Density-matrix bounds for singlet nitroxyl (HNO) as the N–O bond stretches, (6e, 6o)

The model geometry, chosen for the singlet, is Cs, with these bond lengths in Å: N–O 1.19; N–H 1.07. Angle: H–N–O 109°. From there N–O is set to r = 1, 1.19, 1.4, 1.7, 2, 2.4 and 3 Å, the pieces moving rigidly. At each point H is the Coulomb Hamiltonian of 6 electrons in the 6 natural orbitals of a ¹A′ CASSCF/cc-pVDZ solution, with 5 inner orbitals (4 a′, 1 a″) kept full. This finite model is defined by its integrals in double precision, and its lower bounds say nothing about the continuum.

Orbitals at 1.19 Å (Cs labels; main atomic weights):
1 (a′): σ(N–O); N 2s 52%, O 2p 41%
2 (a′): σ(N–O, N–H); N 2p 51%, N 2s 19%
3 (a′): σ(N–H); N 2p 69%, H 1s 27%
4 (a′): σ*(N–H); H 1s 56%, N 2p 29%
5 (a″): π*(N–O); N 2p 53%, O 2p 31%, non-valence 16%
6 (a′): σ*(N–O); N 2p 36%, O 2p 31%

E(r) is H's lowest singlet eigenvalue, in millihartree (mEh) from −129.799 hartree. The correlation energy will mean its depth below the restricted Hartree–Fock solution of H that is reached from Φ, the closed-shell determinant of these orbitals with most weight in that state. How do the lower bounds hold up along this path, and do MP2 or coupled cluster fall below them?

Energy bounds are rounded outwards (lower ones down, upper ones up), and MP2, CCSD and CCSD(T) energies towards E. The bounds' gaps, and the percentages that follow, come from the printed numbers.

⟨H⟩ is linear in the one- and two-electron density matrices (the moments), so its minimum under conditions that every state obeys is a lower bound, here certified in interval arithmetic. The minimizing moments are called the optimum. With annihilators a, occupations n = a†a and their total N, ⟨B†B⟩ ≥ 0 for any linear combination B of monomials aa (D), a†a† (Q) or a†a (G). For aaa (T1) or a†aa (T2), the three-electron terms cancel in ⟨B†B + BB†⟩ ≥ 0. The moments are spin-invariant, and obey the sum rules ⟨X(N − 6)⟩ = ⟨XS_z⟩ = 0 for X = 1 or a†a.

Full CI gives the trial state Ψ (¹A′), which is numerically exact, so the gaps below are the lower bounds' own slack.
r | natural occupations | weight of Φ | correlation energy | E ≤
1 Å | 1.99 1.98 1.97 0.03 0.02 0.01 | 0.97 | 47.7 | 35.762
1.19 Å | 1.99 1.98 1.97 0.03 0.02 0.02 | 0.97 | 57.8 | −57.798
1.4 Å | 1.98 1.97 1.96 0.04 0.03 0.02 | 0.96 | 73.4 | −5.912
1.7 Å | 1.98 1.96 1.89 0.11 0.04 0.03 | 0.92 | 99.5 | 101.503
2 Å | 1.98 1.95 1.94 0.06 0.05 0.03 | 0.93 | 81.2 | 163.858
2.4 Å | 1.98 1.97 1.94 0.06 0.03 0.02 | 0.95 | 70.8 | 192.147
3 Å | 1.99 1.97 1.63 0.37 0.03 0.01 | 0.80 | 68.7 | 204.027

Lower bounds, with each gap as a share of the correlation energy:
r | DQ | DQG | DQG+T1 | DQG+T1+T2
1 Å | −25.5 (128%) | 32.69 (6.4%) | 35.067 (1.5%) | 35.749 (0.027%)
1.19 Å | −150.5 (160%) | −61.60 (6.6%) | −58.677 (1.5%) | −57.831 (0.057%)
1.4 Å | −129.1 (168%) | −10.79 (6.6%) | −7.257 (1.8%) | −5.991 (0.11%)
1.7 Å | −52.9 (155%) | 94.66 (6.9%) | 99.34 (2.2%) | 101.361 (0.14%)
2 Å | −11.9 (216%) | 156.26 (9.4%) | 161.30 (3.2%) | 163.681 (0.22%)
2.4 Å | 18.2 (246%) | 186.40 (8.1%) | 190.02 (3.0%) | 191.987 (0.23%)
3 Å | 40.2 (238%) | 197.79 (9.1%) | 200.40 (5.3%) | 203.825 (0.29%)
mean seconds | 0.05 | 0.09 | 0.2 | 0.8

Next is the DQG optimum, uncertified. An eigenvalue is the least value of a condition's mean square over B with coefficients of norm 1 (– if above −10⁻⁵). At 3 Å another singlet is so close that the optimum may resemble a mixture of states.
r | DQG gap | largest difference from Ψ's occupations | T1 eigenvalue | T2 eigenvalue | gap closed by T1
1 Å | 3.072 | 0.0026 | −0.0022 | −0.0029 | 77%
1.19 Å | 3.802 | 0.0039 | −0.0032 | −0.0042 | 77%
1.4 Å | 4.878 | 0.0063 | −0.0046 | −0.0060 | 72%
1.7 Å | 6.843 | 0.012 | −0.0063 | −0.0085 | 68%
2 Å | 7.598 | 0.010 | −0.0086 | −0.014 | 66%
2.4 Å | 5.747 | 0.0079 | −0.0069 | −0.0096 | 63%
3 Å | 6.237 | 0.059 | −0.0062 | −0.0068 | 42%

At 1.19 Å, Ψ has the leading weights |222000⟩ 0.970, |220200⟩ 0.010, |202002⟩ 0.0025 (digits are occupations of that point's natural orbitals, in order). The DQG optimum violates T2, for example on orbitals 1 [σ(N–O)], 2 [σ(N–O, N–H)] and 6 [σ*(N–O)]. Take B₁ = a†₂↓a₆↑a₁↑ and B₂ = a†₂↓a₆↑a₂↑ (braces are anticommutators).
rounded mean of | Ψ | DQG
{B₁†, B₁} = n₁↑(1−n₂↓)n₆↑ + (1−n₁↑)n₂↓(1−n₆↑) = n₂↓ − n₁↑n₂↓ + n₁↑n₆↑ − n₂↓n₆↑ | 0.0043 | 0.0042
{B₂†, B₂} = n₂↑(1−n₂↓)n₆↑ + (1−n₂↑)n₂↓(1−n₆↑) | 0.0040 | 0.0019
{B₁†, B₂} = [(1−n₂↓)n₆↑ − n₂↓(1−n₆↑)]a†₁↑a₂↑ = −(n₂↓ − n₆↑)a†₁↑a₂↑ | −0.0037 | −0.0036
In the last column the cross term's size exceeds the Cauchy–Schwarz limit √(0.0042×0.0019) = 0.0028. For B = B₁ + B₂, ⟨B†B + BB†⟩ = 0.0042 + 0.0019 − 2×0.0036 = −0.0011, against 0.0009 in Ψ. Alone, this 2×2 block gives E ≥ −61.53, closing 1.8% of the gap.

That optimum also violates T1, for example on orbitals 1 [σ(N–O)], 4 [σ*(N–H)], 5 [π*(N–O)] and 6 [σ*(N–O)]. Take B₁ = a₅↓a₄↑a₁↑ and B₂ = a₆↑a₅↓a₁↑.
rounded mean of | Ψ | DQG
{B₁†, B₁} = n₁↑n₄↑n₅↓ + (1−n₁↑)(1−n₄↑)(1−n₅↓) = 1 − n₁↑ − n₄↑ − n₅↓ + n₁↑n₄↑ + n₁↑n₅↓ + n₄↑n₅↓ | 0.0035 | 0.0035
{B₂†, B₂} = n₁↑n₅↓n₆↑ + (1−n₁↑)(1−n₅↓)(1−n₆↑) | 0.0006 | −0.0002
{B₁†, B₂} = −[n₁↑n₅↓ − (1−n₁↑)(1−n₅↓)]a†₄↑a₆↑ = (1 − n₁↑ − n₅↓)a†₄↑a₆↑ | 0.0008 | 0.0020
The last column's −0.0002 for B₂ is already impossible, and the cross term makes it worse. For B = B₁ − 2B₂, ⟨B†B + BB†⟩ = 0.0035 − 4×0.0002 − 4×0.0020 = −0.0053, against 0.0027 in Ψ. Alone, this 2×2 block gives E ≥ −61.55, closing 1.3% of the gap.

At 2 Å, where the DQG gap is largest in mEh, Ψ has the leading weights |222000⟩ 0.935, |220200⟩ 0.021, |202020⟩ 0.012. The DQG optimum violates T2, for example on orbitals 2 [σ(N–O)], 3 [on N] and 5 [σ*(N–O)]. Take B₁ = a†₂↓a₅↑a₃↑ and B₂ = a†₃↓a₅↑a₂↑.
rounded mean of | Ψ | DQG
{B₁†, B₁} = (1−n₂↓)n₃↑n₅↑ + n₂↓(1−n₃↑)(1−n₅↑) = n₂↓ − n₂↓n₃↑ − n₂↓n₅↑ + n₃↑n₅↑ | 0.0361 | 0.0354
{B₂†, B₂} = n₂↑(1−n₃↓)n₅↑ + (1−n₂↑)n₃↓(1−n₅↑) | 0.0055 | 0.0013
{B₁†, B₂} = −[n₅↑ + (1−n₅↑)]a†₃↑a†₃↓a₂↓a₂↑ = −a†₃↑a†₃↓a₂↓a₂↑ | −0.0108 | −0.0139
In the last column the cross term's size exceeds the Cauchy–Schwarz limit √(0.0354×0.0013) = 0.0068. For B = B₁ + 2B₂, ⟨B†B + BB†⟩ = 0.0354 + 4×0.0013 − 4×0.0139 = −0.0150, against 0.0149 in Ψ. Alone, this 2×2 block gives E ≥ 156.41, closing 2.0% of the gap.

That optimum also violates T1, for example on orbitals 2 [σ(N–O)], 3 [on N] and 4 [N 2pπ]. Take B₁ = a₄↑a₂↓a₂↑ and B₂ = a₄↑a₃↓a₃↑.
rounded mean of | Ψ | DQG
{B₁†, B₁} = n₂↑n₂↓n₄↑ + (1−n₂↑)(1−n₂↓)(1−n₄↑) = 1 − n₂↑ − n₂↓ − n₄↑ + n₂↑n₂↓ + n₂↑n₄↑ + n₂↓n₄↑ | 0.0365 | 0.0348
{B₂†, B₂} = n₃↑n₃↓n₄↑ + (1−n₃↑)(1−n₃↓)(1−n₄↑) | 0.0056 | 0.0017
{B₁†, B₂} = [n₄↑ + (1−n₄↑)]a†₂↑a†₂↓a₃↓a₃↑ = a†₂↑a†₂↓a₃↓a₃↑ | 0.0108 | 0.0139
In the last column the cross term's size exceeds the Cauchy–Schwarz limit √(0.0348×0.0017) = 0.0077. For B = B₁ − 2B₂, ⟨B†B + BB†⟩ = 0.0348 + 4×0.0017 − 4×0.0139 = −0.0140, against 0.0157 in Ψ. Alone, this 2×2 block gives E ≥ 156.37, closing 1.4% of the gap.

At 3 Å, Ψ has the leading weights |222000⟩ 0.798, |220200⟩ 0.178, |202020⟩ 0.0081. The DQG optimum violates T2, for example on orbitals 2 [σ(N–H)], 3 [N 2p], 5 [σ*(N–H)] and 6 [outer N p]. Take B₁ = a†₃↓a₆↑a₂↑ and B₂ = a†₆↓a₆↑a₅↑.
rounded mean of | Ψ | DQG
{B₁†, B₁} = n₂↑(1−n₃↓)n₆↑ + (1−n₂↑)n₃↓(1−n₆↑) = n₃↓ − n₂↑n₃↓ + n₂↑n₆↑ − n₃↓n₆↑ | 0.0120 | 0.0126
{B₂†, B₂} = n₅↑n₆↑(1−n₆↓) + (1−n₅↑)(1−n₆↑)n₆↓ | 0.0018 | 0.0003
{B₁†, B₂} = [n₆↑ + (1−n₆↑)]a†₂↑a†₆↓a₅↑a₃↓ = a†₂↑a†₆↓a₅↑a₃↓ | 0.0040 | 0.0046
In the last column the cross term's size exceeds the Cauchy–Schwarz limit √(0.0126×0.0003) = 0.0019. For B = B₁ − 2B₂, ⟨B†B + BB†⟩ = 0.0126 + 4×0.0003 − 4×0.0046 = −0.0046, against 0.0032 in Ψ. Alone, this 2×2 block, the better of two tried, gives E ≥ 198.02, closing 3.7% of the gap.

MP2, CCSD (iterated from the CISD amplitudes) and CCSD(T) are floating-point values for the same H, on the restricted Hartree–Fock solution that Φ relaxes to.
r | HOMO–LUMO gap (hartree) | MP2 | CCSD | CCSD(T)
1 Å | 0.96 | 50.6 | 35.829 | 35.784
1.19 Å | 0.95 | −40.0 | −57.668 | −57.752
1.4 Å | 0.87 | 17.6 | −5.65 | −5.809
1.7 Å | 0.70 | 136.1 | 101.80 | 101.674
2 Å | 0.63 | 189.6 | 164.43 | 164.14
2.4 Å | 0.61 | 214.1 | 192.55 | 192.37
3 Å | 0.51 | 227.8 | 204.89 | 204.58
All the values shown lie above the upper bounds, and so above E.

One point's lower bound and another's upper bound enclose E(3 Å) − E(1.19 Å), which the trial energies put at 261.825.
conditions | at least | at most | width over that
DQG | 197.79 − (−57.798) = 255.588 | 204.027 − (−61.60) = 265.627 | 3.8%
DQG+T1 | 200.40 − (−57.798) = 258.198 | 204.027 − (−58.677) = 262.704 | 1.7%
DQG+T1+T2 | 203.825 − (−57.798) = 261.623 | 204.027 − (−57.831) = 261.858 | 0.090%
DQG proves that 1.19 Å is the lowest of these points in this orbital space, whereas DQ cannot rule out 1.4 Å.